The order of the levels of a sum of inverse powers

In the continuum in three dimensions, H = −∇² + V(r) (ħ = 1, mass ½), with V(r) = −4/√r + 2/r. A level's label starts with its number of radial nodes plus one. In what order do the lowest levels come, and how short a proof does each step have?

Bounds are rounded outwards (lower ones down, upper ones up), and each staircase's heights away from the curve that it bounds, sometimes with an extra margin. Gaps between levels come from the printed numbers.

At a fixed energy ε, w = √r times the radial function obeys w″ = Qw in the variable ln r, with Q = (ℓ + ½)² + r²(V − ε). By Sturm's theorem its zeros count the sector's levels below ε, and raising Q can only remove zeros. So a staircase above Q can prove that one level is below ε, and a staircase below Q that the next is above. The table lists consecutive levels from a validated integration, with the running number of states, not counting spin. It then gives the gap to the next level, between the middles of their intervals and relative to the lower one's binding energy, a separating ε, and the fewest steps found for the two staircases, with at most 60 each and round radii.

level | E between | states | gap | ε | steps
1s | −1.453 and −1.452 | 1 | 17% | −1.3 | 6 + 3
1p | −1.199 and −1.198 | 4 | 9.6% | −1.16 | 12 + 8
2s | −1.0839 and −1.0838 | 5 | 5.8% | −1.05 | 21 + 7
1d | −1.0214 and −1.0213 | 10 | 5.9% | −1 | 14 + 11
2p | −0.9612 and −0.9611 | 13 | 6.7% | −0.92 | 13 + 6
1f | −0.89685 and −0.89684 | 20 | 0.42% | – | none found
3s | −0.89306 and −0.89305 | 21 | 3.9% | −0.869 | 31 + 34
2d | −0.8586 and −0.8585 | 26 | 4.7% | −0.84 | 21 + 23
3p | −0.8181 and −0.8180 | 29 | – | – | –

Two of these pairs of staircases are written out below. On a step of height ±k², let a be k times its length in ln r. Then y = w′/w becomes k(y + k tanh a)/(k + y tanh a) for +k², and k(y − k tan a)/(k + y tan a) for −k². A finite first step starts w at y = k, and the last step adds a zero if it's entered with y < −k. A wall is an infinitely high step, which starts w at zero or ends the count. Each row gives the radius where a step ends, its height (proved in interval arithmetic), a, the new y and the zeros so far. The proof itself uses unrounded a and y.

For 1p < −1.16, Q = 2.25 + 2r − 4r^(3/2) + 1.16r², and a staircase above Q must give at least one zero:
r | height | a | y | zeros
1.3 | 2.35 | – | 1.533 | 0
1.85 | 0.89 | 0.3329 | 1.206 | 0
2.35 | −0.14 | 0.08951 | 0.9096 | 0
2.8 | −1.05 | 0.1795 | 0.6232 | 0
3.3 | −1.79 | 0.2198 | 0.2937 | 0
3.9 | −2.49 | 0.2636 | −0.1258 | 0
5.7 | −3.09 | 0.6671 | −1.600 | 0
6.6 | −1.84 | 0.1989 | −2.458 | 0
7.7 | 0.97 | 0.1518 | −3.702 | 0
9.3 | 7.74 | 0.5252 | −6.578 | 0
13 | 36.81 | 2.032 | 15.04 | 1
∞ | wall | – | – | 1

For 2s > −1.16, Q = 0.25 + 2r − 4r^(3/2) + 1.16r², and a staircase below Q must give at most one zero:
r | height | a | y | zeros
0.42 | 0.2 | – | 0.4472 | 0
0.8 | −0.27 | 0.3348 | 0.2050 | 0
1.2 | −0.94 | 0.3931 | −0.1811 | 0
1.65 | −1.77 | 0.4237 | −0.8322 | 0
2.3 | −2.97 | 0.5724 | −2.820 | 0
7.5 | −5.49 | 2.770 | −1.297 | 1
9.8 | −1.66 | 0.3446 | −2.754 | 1
∞ | 8.54 | – | k ≈ 2.922 | 1

For 1d < −1, Q = 6.25 + 2r − 4r^(3/2) + r², and a staircase above Q must give at least one zero:
r | height | a | y | zeros
2.1 | 6.35 | – | 2.520 | 0
2.9 | 2.69 | 0.5294 | 1.900 | 0
3.5 | 0.71 | 0.1585 | 1.501 | 0
4.1 | −0.69 | 0.1314 | 1.123 | 0
4.6 | −1.94 | 0.1603 | 0.7940 | 0
5.2 | −2.85 | 0.2070 | 0.4000 | 0
5.9 | −3.74 | 0.2442 | −0.07791 | 0
7.8 | −4.44 | 0.5883 | −1.521 | 0
8.7 | −3.3 | 0.1984 | −2.268 | 0
9.7 | −1.1 | 0.1141 | −3.175 | 0
11 | 3.32 | 0.2292 | −4.550 | 0
13 | 13.77 | 0.6199 | −7.723 | 0
17 | 48.88 | 1.876 | 19.52 | 1
∞ | wall | – | – | 1

For 2p > −1, Q = 2.25 + 2r − 4r^(3/2) + r², and a staircase below Q must give at most one zero:
r | height | a | y | zeros
1.1 | 1.04 | – | 1.020 | 0
1.65 | −0.21 | 0.1858 | 0.6583 | 0
2.15 | −1.44 | 0.3176 | 0.2235 | 0
2.6 | −2.56 | 0.3041 | −0.2669 | 0
3.2 | −4.01 | 0.4158 | −1.223 | 0
4 | −5.76 | 0.5355 | −3.795 | 0
9.1 | −8.85 | 2.445 | −0.6329 | 1
10.5 | −6.55 | 0.3662 | −1.784 | 1
12 | −2.6 | 0.2153 | −2.818 | 1
14 | 3.97 | 0.3071 | −3.844 | 1
∞ | 16.71 | – | k ≈ 4.088 | 1